Raising a 2-RDM bound without knowing the answer: H₇⁻ on a triangular lattice with spacing 1.45 Å

H₇⁻, on the sites (0,4), (1,2), (1,3), (1,4), (2,0), (2,1), (2,3) of a triangular lattice (axes at 60°) with spacing 1.45 Å. We keep all 8 electrons, in 7 atom-centred combinations of RHF/6-31G orbitals. They are 1 = s(H1), 2 = s(H2), 3 = s(H3), 4 = s(H4), 5 = s(H5), 6 = s(H6), 7 = s(H7).

H = Σ h_pq E_pq + ½ Σ (pq|rs)(E_pq E_rs − δ_qr E_ps), where E_pq = a_p†a_q + b_p†b_q, and a and b annihilate up and down electrons. Our bounds are for this finite model, defined by these rounded integrals, with h_pq = h_qp, (pq|rs) = (qp|rs) = (rs|pq) and all others zero. Repulsion integrals under 3 were replaced by their mean field. All energies are in millihartree.
h11 = −1772, h22 = −1931, h33 = −2162, h44 = −1882, h55 = −1477, h66 = −1806, h77 = −1826, h12 = 2, h13 = −115, h14 = −107, h15 = −3, h16 = 6, h17 = 16, h23 = −118, h24 = 15, h25 = −3, h26 = −125, h27 = 2, h34 = −107, h35 = 2, h36 = 7, h37 = −121, h45 = −2, h46 = 1, h47 = −107, h56 = −114, h57 = 6, h67 = −14
(11|11) = 648, (11|22) = 206, (11|33) = 331, (11|44) = 328, (11|55) = 104, (11|66) = 136, (11|77) = 205, (22|22) = 682, (22|33) = 352, (22|44) = 180, (22|55) = 206, (22|66) = 335, (22|77) = 203, (33|33) = 776, (33|44) = 330, (33|55) = 139, (33|66) = 211, (33|77) = 331, (44|44) = 725, (44|55) = 100, (44|66) = 136, (44|77) = 328, (55|55) = 644, (55|66) = 336, (55|77) = 121, (66|66) = 721, (66|77) = 182, (77|77) = 647
(13|13) = 6, (14|14) = 6, (17|17) = 3, (23|23) = 9, (26|26) = 7, (34|34) = 4, (37|37) = 6, (47|47) = 6, (56|56) = 8
(11|14) = −4, (11|17) = 20, (11|23) = −3, (11|34) = 8, (11|37) = −6, (11|47) = −8, (22|23) = −12, (22|24) = 12, (22|25) = 8, (22|26) = −6, (22|27) = 4, (22|34) = −6, (22|56) = −5, (33|13) = −5, (33|17) = 4, (33|23) = −20, (33|34) = 4, (33|35) = 9, (33|37) = −5, (33|56) = −3, (44|12) = −3, (44|13) = 4, (44|14) = −9, (44|17) = 5, (44|23) = −9, (44|24) = 12, (44|27) = −3, (44|34) = 4, (44|37) = 4, (44|45) = −7, (44|47) = −9, (55|15) = −3, (55|25) = 8, (55|26) = −4, (55|35) = 6, (55|45) = −4, (55|56) = −11, (66|16) = 5, (66|25) = 4, (66|26) = −9, (66|27) = 4, (66|37) = 4, (66|56) = −17, (66|67) = −6, (77|13) = −6, (77|14) = −8, (77|17) = 20, (77|23) = −4, (77|27) = 3, (77|34) = 8, (77|47) = −4, (77|56) = −3, (77|67) = −3

We want a good lower bound on the energy E of the lowest singlet, and will compare with a trial state only at the end. The variational 2-RDM (two-electron reduced density matrix) lower bound, or bootstrap, is a semidefinite program. Its unknowns are the one- and two-body moments (expectation values), and it minimizes ⟨H⟩ under conditions that the true state meets. The moments that it finds, the minimizer, need not be those of any state. They can be taken real, and averaged over spin rotations. We start with the sum rules ⟨N⟩ = 8, ⟨E_pq N⟩ = 8⟨E_pq⟩ and ⟨S²⟩ = 0, and with ⟨O†O⟩ ≥ 0 for every O that removes two electrons (the P condition), adds two (Q) or moves one (G). At each step we try further conditions, going on to larger ones, up to a limit, if none gains much. We shortlist them by their results, and from that list keep the cheapest that gains at least three quarters as much as the best.

For orbital 1, say, α1 = a1†a1, β1 = b1†b1, α1′ = 1 − α1, n1 = E11, m1 = 2 − n1, q1 = n1 − 1, S1 is its spin, and s1 projects on single occupation. Numbers are computed in floating point unless they are called proved. Proved bounds are rounded outwards. Unproved energies and gains can be off by 1 in their last digit, as we round them so that they add up. Working uses the printed numbers, an expectation value given without working uses the unrounded moments, and a 0 may be a small number rounded.

Step 1. P, Q and G give −8764.462. We show a few of the moments, rounded, in units of 10⁻⁴.
moment | meaning | minimizer
q7 | excess electrons in s(H7) | 3383
q1 | excess electrons in s(H1) | 3315
q5 | excess electrons in s(H5) | 2194
q5q6 | excess electrons in s(H5) times excess electrons in s(H6) | −2041
q2q3 | excess electrons in s(H2) times excess electrons in s(H3) | −1835
q4q7 | excess electrons in s(H4) times excess electrons in s(H7) | −1133
S5·S6 | spin correlation of s(H5) and s(H6) | −3930
S2·S3 | spin correlation of s(H2) and s(H3) | −2661
S1·S7 | spin correlation of s(H1) and s(H7) | −2199
E65 | an electron from s(H5) to s(H6) | 7445
E32 | an electron from s(H2) to s(H3) | 6317
E71 | an electron from s(H1) to s(H7) | −5484

Erdahl's T1 condition is ⟨O†O + OO†⟩ ≥ 0 for any sum O of products of three annihilators. The three-body terms cancel. T2 is like T1, but for products of a creator followed by two annihilators. The negative eigenvalues of the whole T1 matrix, over spin orbitals, add up to −6924 in those units, with most weight on products of the orbitals 256 (5%), 147 (5%), 137 (3%) and 234 (3%). Those of T2 add up to −37285, led by 1†47 (1%), 7†14 (1%), 7†13 (1%) and 4†17 (1%).

To find the numbered tests, we scan thousands of simple inequalities at the minimizer, and pick a few that it breaks, favouring short ones with a large estimated gain.

(1) This tests the amplitude for moving an electron from s(H5) to s(H6) with the T1 operators u = a5a6b6, v = a5b5a6 and w = a2a6b6, writing (u,v) for ⟨u†v + vu†⟩.
(u,u) = ⟨α5α6β6 + α5′α6′β6′⟩ = ⟨½ − ½ s6 + ½ q5q6⟩ = 5000 − ½(6835) + ½(−2041) = 562
(v,v) = ⟨α5β5α6 + α5′β5′α6′⟩ = ⟨½ − ½ s5 + ½ q5q6⟩ = 5000 − ½(6826) + ½(−2041) = 566.5
(w,w) = ⟨α2α6β6 + α2′α6′β6′⟩ = ⟨½ − ½ s6 + ½ q2q6⟩ = 5000 − ½(6835) + ½(−1050) = 1057.5
(u,v) = ⟨b6†b5 − b6†b5α5 − b6†b5α6⟩ = ⟨−½ E65n6 + ½ E65m5⟩ = −½(3452) + ½(2272) = −590
(u,w) = ⟨−a5†a2 + a5†a2α6 + a5†a2β6⟩ = ⟨½ E52q6⟩ = ½(−1164) = −582
(v,w) = ⟨−a2†b6†b5a5⟩ = ⟨−½ E25E65⟩ = −½(−655) = 327.5
For O = 6u + 5v + 2w, (O,O) = 36(562) + 25(566.5) + 4(1057.5) + 60(−590) + 24(−582) + 20(327.5) = −4193.5, which is impossible.

Braces limit O to some orbitals. Three sets in braces give the orbitals for each of O's three factors. Doublet or quartet limits O to that spin. We can ask that a few orbitals have a positive reduced density matrix, with only the electron numbers and spins that the other orbitals can complete. Its higher moments are new unknowns, shared with any other condition on those orbitals.
A condition's cost is its number of Lagrange multipliers: one for an equation or inequality, and r(r + 1)/2 for each spin block with r rows, which makes 3724 for P, Q and G. Its least eigenvalue is that of its matrix at the current minimizer, in the moments' units, with a row for each distinct product of operators. Its gain is the rise in the bound when we add it and solve again. A density matrix has a row for each allowed state. Higher moments are chosen to make the least eigenvalue as large as possible, even where kept conditions share them.
To search for good orbitals for a type of condition, we estimate the gains of many choices, solve with up to three of the most promising, and list the best. Other candidates may just take the orbitals of a numbered test. In all we solve with 16 conditions, and list 8.
condition | cost | least eigenvalue | gain
(1) with any coefficients | 6 | −68 | 1.024
T1 on {2,5,6} | 37 | −97 | 1.593
quartet T2 on {2,5,6} | 45 | −10 | 0.031
doublet T2 on {1,6,7}†{1,7}{1,7} | 78 | −43 | 0.279
density matrix of {2,5,6} | 105 | −7.8 | 2.389
T1 on {1,3,4,7} | 220 | −128 | 3.785
density matrices of all pairs | 315 | −19 | 1.338
T1 on {3,4}{1,2,3,7}{1,2,4,7} | 573 | −193 | 5.580
We keep T1 on {3,4}{1,2,3,7}{1,2,4,7}, and the bound rises to −8758.882.

Step 2. The unit is now 10⁻³. From here on we mostly pick moments that have changed a lot, or that a test below depends on.
moment | meaning | last minimizer | minimizer
q6 | excess electrons in s(H6) | −3 | −14
q5q6 | excess electrons in s(H5) times excess electrons in s(H6) | −204 | −209
S3·S4 | spin correlation of s(H3) and s(H4) | −38 | −45
E32 | an electron from s(H2) to s(H3) | 632 | 642
E52n5 | an electron from s(H2) to s(H5), times electrons in s(H5) | −130 | −135

The negative eigenvalues of T1 add up to −478, led by 256 (8%), 236 (4%), 234 (3%) and 235 (3%). Those of T2 add up to −2283, led by 2†56 (2%), 5†23 (1%), 6†56 (1%) and 3†56 (1%).

(2) This tests the amplitude for moving an electron from s(H5) to s(H6) with the T1 operators u = a5b5a6, v = a5a6b6 and w = a2b5a6.
(u,u) = ⟨α5β5α6 + α5′β5′α6′⟩ = ⟨½ − ½ s5 + ½ q5q6⟩ = 54
(v,v) = ⟨α5α6β6 + α5′α6′β6′⟩ = ⟨½ − ½ s6 + ½ q5q6⟩ = 54
(w,w) = ⟨α2β5α6 + α2′β5′α6′⟩ = ⟨¼ + ¼ q2q5 + ¼ q2q6 + ¼ q5q6 − ⅓ S2·S5 + ⅓ S2·S6 − ⅓ S5·S6⟩ = 265
(u,v) = ⟨b6†b5 − b6†b5α5 − b6†b5α6⟩ = ⟨−½ E65n6 + ½ E65m5⟩ = −54
(u,w) = ⟨−a5†a2 + a5†a2β5 + a5†a2α6⟩ = ⟨−⅓ E52 + ½ E52n5 + ⅙ E52q6 − ⅙ E62E56⟩ = −104
(v,w) = ⟨−a5†b6†b5a2⟩ = ⟨−⅙ E62 − ⅙ E62q5 − ⅓ E52E65⟩ = 67
For O = 8u + 5v + 2w, (O,O) = 64(54) + 25(54) + 4(265) + 80(−54) + 32(−104) + 20(67) = −442, which is impossible.

We solve with 14 conditions, and list 6.
condition | cost | least eigenvalue | gain
quartet T2 on {2,5,6} | 45 | −1.1 | 0.044
density matrix of {2,5,6} | 105 | −0.61 | 2.074
(2) for every choice of orbitals | 210 | – | 0.635
T1 on {5,6}{2,5,6}{1,3,5,6} | 281 | −8.2 | 2.140
quartet T1 | 630 | −8.5 | 1.914
T1 on {2,3,4,5,6} | 875 | −14 | 3.684
We keep T1 on {2,3,4,5,6}, and the bound rises to −8755.198.

Step 3. The unit is now 10⁻⁴.
moment | meaning | last minimizer | minimizer
q2q5 | excess electrons in s(H2) times excess electrons in s(H5) | 429 | 356
S1·S5 | spin correlation of s(H1) and s(H5) | −40 | −97
S2·S5 | spin correlation of s(H2) and s(H5) | 61 | 167
S5·S6 | spin correlation of s(H5) and s(H6) | −4019 | −4060
E32 | an electron from s(H2) to s(H3) | 6418 | 6530

The negative eigenvalues of T1 add up to −3840, led by 256 (7%), 134 (4%), 237 (3%) and 234 (3%). Those of T2 add up to −18192, led by 3†56 (1%), 6†26 (1%), 6†56 (1%) and 3†23 (1%).

(3) This tests the amplitude for moving an electron from s(H6) to s(H7) with the T1 operators u = a2a5a6, v = a2a3a6 and w = a2a5a7.
(u,u) = ⟨α2α5α6 + α2′α5′α6′⟩ = ⟨¼ + ¼ q2q5 + ¼ q2q6 + ¼ q5q6 + ⅓ S2·S5 + ⅓ S2·S6 + ⅓ S5·S6⟩ = 22
(v,v) = ⟨α2α3α6 + α2′α3′α6′⟩ = ⟨¼ + ¼ q2q3 + ¼ q2q6 + ¼ q3q6 + ⅓ S2·S3 + ⅓ S2·S6 + ⅓ S3·S6⟩ = 487
(w,w) = ⟨α2α5α7 + α2′α5′α7′⟩ = ⟨¼ + ¼ q2q5 + ¼ q2q7 + ¼ q5q7 + ⅓ S2·S5 + ⅓ S2·S7 + ⅓ S5·S7⟩ = 3057
(u,v) = ⟨−a5†a3 + a5†a3α2 + a5†a3α6⟩ = ⟨−⅙ E53 + ⅙ E53q2 + ⅙ E53q6 − ⅙ E23E52 − ⅙ E63E56⟩ = 52
(u,w) = ⟨−a7†a6 + a7†a6α2 + a7†a6α5⟩ = ⟨−⅙ E76 + ⅙ E76q2 + ⅙ E76q5 − ⅙ E26E72 − ⅙ E56E75⟩ = 272
(v,w) = ⟨a5†a7†a6a3⟩ = ⟨⅙ E53E76 − ⅙ E73E56⟩ = −728
For O = 7u − 2v − w, (O,O) = 49(22) + 4(487) + 3057 − 28(52) − 14(272) + 4(−728) = −2093, which is impossible.

We solve with 14 conditions, and list 7.
condition | cost | least eigenvalue | gain
(3) alone | 1 | – | 0.496
(3) with any coefficients | 6 | −39 | 0.497
T1 on {5,6}{2,5,6}{1,3,5,6} | 281 | −35 | 0.434
quartet T2 on {1,3,4,7} | 300 | −43 | 0.594
T1 on {2,5}{5,6}{1,3,4,5,6,7} | 686 | −81 | 1.316
T1 on {2,3,5,6,7} | 875 | −67 | 1.236
density matrix of {1,3,4,7} | 902 | −1.4 | 2.947
We keep the density matrix of {1,3,4,7}, and the bound rises to −8752.251.

Step 4.
moment | meaning | last minimizer | minimizer
S1·S5 | spin correlation of s(H1) and s(H5) | −97 | −56
S4·S5 | spin correlation of s(H4) and s(H5) | −430 | −497
S4·S6 | spin correlation of s(H4) and s(H6) | 116 | 77
E32 | an electron from s(H2) to s(H3) | 6530 | 6654
E65 | an electron from s(H5) to s(H6) | 7590 | 7635

The negative eigenvalues of T1 add up to −3368, led by 256 (7%), 237 (4%), 456 (4%) and 134 (4%). Those of T2 add up to −15830, led by 3†56 (1%), 6†56 (1%), 5†56 (1%) and 3†23 (1%).

We solve with 21 conditions, and list 9.
condition | cost | least eigenvalue | gain
density matrix of {2,5,6} | 105 | −1.2 | 0.235
quartet T2 on {2,3,5,6} | 300 | −15 | 0.074
T1 on {5,6}{2,5,6}{2,3,6,7} | 328 | −54 | 1.071
doublet T2 on {1,3,4}†{2,5,6}{2,5,6} | 378 | −18 | 0.007
T1 on {2,3,5,6,7} | 875 | −59 | 1.230
density matrices of {1,2,3,4} and {2,3,4,6} | 1804 | −1.2 | 3.174
T1 on {2,3,4,5,6,7} | 2695 | −80 | 2.321
doublet T2 on {2,3,5,6,7}†{2,3,5,6}{2,3,5,6} | 3240 | −24 | 0.160
quartet T2 on {1,2,3,4,5,6}†{2,3,4,5}{3,4,5,6,7} | 3570 | −78 | 1.953
We keep the density matrices of {1,2,3,4} and {2,3,4,6}, and the bound rises to −8749.077.

Step 5.
moment | meaning | last minimizer | minimizer
S1·S6 | spin correlation of s(H1) and s(H6) | −57 | −105
S5·S7 | spin correlation of s(H5) and s(H7) | −6 | 89
S6·S7 | spin correlation of s(H6) and s(H7) | 51 | −4
E41 | an electron from s(H1) to s(H4) | 5149 | 5228
E73 | an electron from s(H3) to s(H7) | 3397 | 3466

The negative eigenvalues of T1 add up to −2907, led by 256 (7%), 456 (4%), 236 (4%) and 237 (4%). Those of T2 add up to −12442, led by 3†56 (2%), 5†56 (2%), 6†56 (1%) and 6†26 (1%).

We solve with 11 conditions, and list 7.
condition | cost | least eigenvalue | gain
T1 on {2,3,5,6,7} | 875 | −56 | 0.819
density matrix of {2,3,5,6} | 902 | −0.75 | 1.374
T1 on {2,3,4,5,6,7} | 2695 | −69 | 1.478
doublet T2 on {2,3,5,6}†{2,5,6}{2,3,5,6,7} | 3570 | −52 | 0.605
all of T1 | 6958 | −97 | 3.209
quartet T2 on {2,3,4,5,6,7}†{1,3,4,5,6,7}{2,3,4,5,6,7} | 8001 | −96 | 2.247
doublet T2 on {1,2,3,5,6,7}†{2,3,5,6}{2,3,5,6,7} | 10440 | −93 | 1.489
We keep all of T1, and the bound rises to −8745.868.

We stop here, at our limit of five steps.

How much is still missing? The bound has risen by 18.594, while the sum of T2's negative eigenvalues, in units of 10⁻³, has gone from −3729 to −191. But that sum can't see what T2 itself misses, so a small one doesn't mean a small gap. To know, we need an upper bound.
A configuration lists the number of electrons in each orbital. The upper bound comes from a trial state, here the lowest singlet eigenvector, at −8742.722. Its main configurations, with their weights rounded down, are 1111112 8.7%, 2111111 8.7%, 1112111 5.7%, 1211111 4.3%, 1201112 3.8%, 2201111 3.7%. So the gap was 21.740 and is now 3.146, with 86% of it closed.

T2′ extends T2 by letting each of its two squares add its own single annihilators, on any of the same orbitals, to O.
These five additions cost 11112. Leaving out each addition in turn would lose 0.000, 0.000, 1.667, 1.024 and 3.209. So T1 on {2,3,4,5,6}, for one, could now be dropped. For comparison, P, Q and G would leave 5.692 with all of T1 at a cost of 6958, or 0.504 with all of T2′ at a cost of 74781.

For the conditions that we kept, the Lagrange multipliers write H as a constant plus terms with nonnegative expectation values (a sum-of-squares certificate, too long to print). Rounding them and the trial state, checking in exact arithmetic and rounding the result outwards proves −8745.869 ≤ E ≤ −8742.721.
Evaluating the certificate in the trial state shows where the remaining gap is, rounded so as to add up: 0.082 in P, 0.137 in Q, 0.978 in G, 0.212 in the density matrix of {1,3,4,7}, 0.316 in the density matrices of {1,2,3,4} and {2,3,4,6} and 1.421 in all of T1. The other conditions have under 0.001 each.